13 spin-polarized electrons on Haldane's sphere at 2l = 23 with Coulomb repulsion

N = 13 spin-polarized electrons share the 24 orbitals of one Landau level on a sphere, a finite shell with l = 23/2. That is one flux quantum below the value 2l = 2 N − 2 of the composite-fermion liquid ν = 1/2 state. With n_m the number of pairs of angular momentum 2l − m (m odd), and Haldane's pseudopotentials V_m as coefficients,
H = 0.466 n₁ + 0.2977 n₃ + 0.2399 n₅ + 0.2093 n₇ + 0.1901 n₉ + 0.177 n₁₁ + 0.1678 n₁₃ + 0.1612 n₁₅ + 0.1565 n₁₇ + 0.1533 n₁₉ + 0.1514 n₂₁ + 0.1506 n₂₃.
These are the rounded values for 1/r (in units of e²/εℓ) in the n = 0 Landau level, with r the chord in magnetic lengths ℓ and radius √(23/2). There is no neutralizing background. Bound the ground-state energy E.

Bounds are rounded outwards (lower ones down, upper ones up), and the certificate's constant down. Gaps come from the printed numbers.

The 12 numbers n_m ≥ 0 sum to 78. Spread evenly over the pair states they give 19.636, the mean energy of all 2,496,144 states. The occupations 110000111111100000011110 of the L_z orbitals give E ≤ 18.861. An unrestricted determinant (0.3 s) gives E ≤ 18.757. The best vector in 56,556 occupation states (6 s) gives E ≤ 18.502. Gaps to the best upper bound are given as shares of the 1.134 gained below that mean.

Minimizing ⟨H⟩ over mean n_m, under conditions that every state obeys, bounds E from below. The rank-k density multipole has the square G_k = 13 + 2 Σ R_k(m) n_m ≥ 0, where the 6j symbol in R_k(m) = 24(−1)^m{23/2 23/2 23−m; 23/2 23/2 k} makes it a polynomial in x = (23 − m)(24 − m)/287.5 − 1: R₁ = x, R₂ = (1725 x² + 6 x − 575)/1144. The eleven holes form h_m = n_m − (1/12) w_m ≥ 0 pairs in a channel of w_m states, so n₁ ≥ 15/4, n₃ ≥ 41/12, n₅ ≥ 37/12 and so on.
With G₁ alone, the minimum 16.121 has n₇ ≈ 67.36 and n₉ ≈ 10.64, where R₁ ≈ −0.054, −0.270 and G₁ = 0. Dually, with rounded multipliers, every V_m ≥ 0.2140 + 0.0890 R₁, and Σ R_k n_m ≥ −6.5, so E ≥ 78·0.2140 − 6.5·0.0890 ≥ 16.113.
With G₁ and G₂ alone, the minimum 17.270 has n₃ ≈ 4.18, n₅ ≈ 54.97 and n₂₃ ≈ 18.85, where R₂ ≈ −0.180, −0.447, 1.000 and G₁ = G₂ = 0. Dually, again with rounded multipliers, every V_m ≥ 0.2392 + 0.1513 R₁ + 0.0626 R₂, so E ≥ 78·0.2392 − 6.5·0.2139 ≥ 17.267.
With G₁, …, G₃ alone, the minimum 17.878 has n₃ ≈ 30.88, n₅ ≈ 11.38, n₁₃ ≈ 29.55 and n₁₅ ≈ 6.20, where R₃ ≈ −0.453, −0.279, 0.345, 0.079 and G₁ = G₂ = G₃ = 0.
With G₁, …, G₄ alone, the minimum 18.060 has n₁ ≈ 1.36, n₃ ≈ 32.77, n₉ ≈ 7.49, n₁₁ ≈ 29.03 and n₂₃ ≈ 7.35, where R₄ ≈ −0.320, −0.256, 0.141, −0.210, 1.000 and G₁ = G₂ = G₃ = G₄ = 0.
Each row gives the bound, and the multipole that its minimum violates most, both from unrounded n_m.
conditions | E ≥ | gap | worst multipole | time
G_k, k ≤ 1 | 16.121 | 210% | G₂ = −63 | <1 ms
G_k, k ≤ 2 | 17.270 | 109% | G₁₃ = −60 | <1 ms
G_k, k ≤ 3 | 17.878 | 55% | G₄ = −27 | 1 ms
G_k, k ≤ 4 | 18.060 | 39% | G₁₁ = −35 | 1 ms
G_k, k ≤ 5 | 18.103 | 35% | G₈ = −8.1 | 2 ms
G_k, k ≤ 6 | 18.103 | 35% | G₈ = −8.1 | 2 ms
G_k, k ≤ 8 | 18.104 | 35% | G₁₁ = −18 | 3 ms
G_k, k ≤ 10 | 18.108 | 35% | G₁₁ = −18 | 3 ms
G_k, k ≤ 12 | 18.159 | 30% | G₁₃ = −7.7 | 5 ms
G_k, k ≤ 16 | 18.181 | 28% | G₂₀ = −0.16 | 9 ms
G_k, k ≤ 20 | 18.181 | 28% | all ≥ 0 | 10 ms
all G_k, holes | 18.203 | 26% | all ≥ 0 | 20 ms
Onsager's choice, subtracting the potential's own multipole expansion, gives 16.548 (gap 172%).

A rounded certificate for the full linear program subtracts
0.0827 G₁ + 0.0437 G₂ + 0.0175 G₃ + 0.0041 G₄ + 0.0004 G₁₁ + 0.0002 G₁₃ + 0.0005 G₂₀ + 0.0558 h₁ + 0.0006 h₇ + 0.0003 h₁₇ + 0.0001 h₁₉
from H, leaving the constant −1.72700 and pair energies ≥ 0.25545. So E ≥ 78·0.25545 − 1.72700 ≥ 18.198. The best trial state's excess of 0.304 over that sits, by unrounded values, in h₁ (55%), G₃ (16%), G₂ (13%) and G₄ (8%), with the other 8% in smaller terms. The unrounded certificate, which isn't printed, proves the stronger 18.203.

For cubic O, O†O + OO† has no three-body part, so it constrains the n_m too. Its positivity for O = a†a†a† (T1: 30 blocks up to 4×4, 70 ms) gives 18.326 (gap 16%). Adding O = a†a†a (T2: 34 blocks up to 12×12, 0.2 s) gives 18.426 (gap 6.7%). In all, 18.426 ≤ E ≤ 18.502, with the lower bound from the run with T2, whose own certificate isn't printed.

The mean n_m for m ≤ 19 at each optimum, and the structure factor from all the unrounded n_m (uncertified):
m | x | spread evenly | linear program | + T1, T2 | best trial
1 | 0.76 | 12.72 | 3.75 | 6.13 | 6.75
3 | 0.46 | 11.59 | 23.01 | 17.70 | 16.85
5 | 0.19 | 10.46 | 10.43 | 11.15 | 10.51
7 | −0.05 | 9.33 | 2.75 | 7.29 | 8.00
9 | −0.27 | 8.20 | 6.64 | 7.62 | 8.41
11 | −0.46 | 7.07 | 11.50 | 8.03 | 8.11
13 | −0.62 | 5.93 | 11.59 | 7.10 | 6.55
15 | −0.75 | 4.80 | 1.84 | 5.35 | 4.84
17 | −0.85 | 3.67 | 1.08 | 3.67 | 3.55
19 | −0.93 | 2.54 | 0.75 | 2.38 | 2.57
G_k/13 for k = 1, …, 12, linear program: 0, 0, 0, 0, 0.91, 3.00, 0.49, 0.88, 0.38, 0.05, 0, 0.11.
+ T1, T2: 0.00, 0.05, 0.16, 0.30, 1.21, 1.40, 0.94, 0.65, 0.45, 0.31, 0.24, 0.23.
Best trial: 0.01, 0.07, 0.22, 0.44, 0.97, 1.33, 0.95, 0.63, 0.44, 0.32, 0.26, 0.28.

Adding ⟨H⟩ ≤ 18.502 and extremizing each quantity proves that every ground state has 6.04 ≤ ⟨n₁⟩ ≤ 7.27, 14.48 ≤ ⟨n₃⟩ ≤ 18.96, 7.77 ≤ ⟨G₆⟩ ≤ 27.99 and G₁ ≤ 0.780. As L(L + 1) = 143.75 G₁, its angular momentum is L ≤ 19/2, out of a possible 143/2.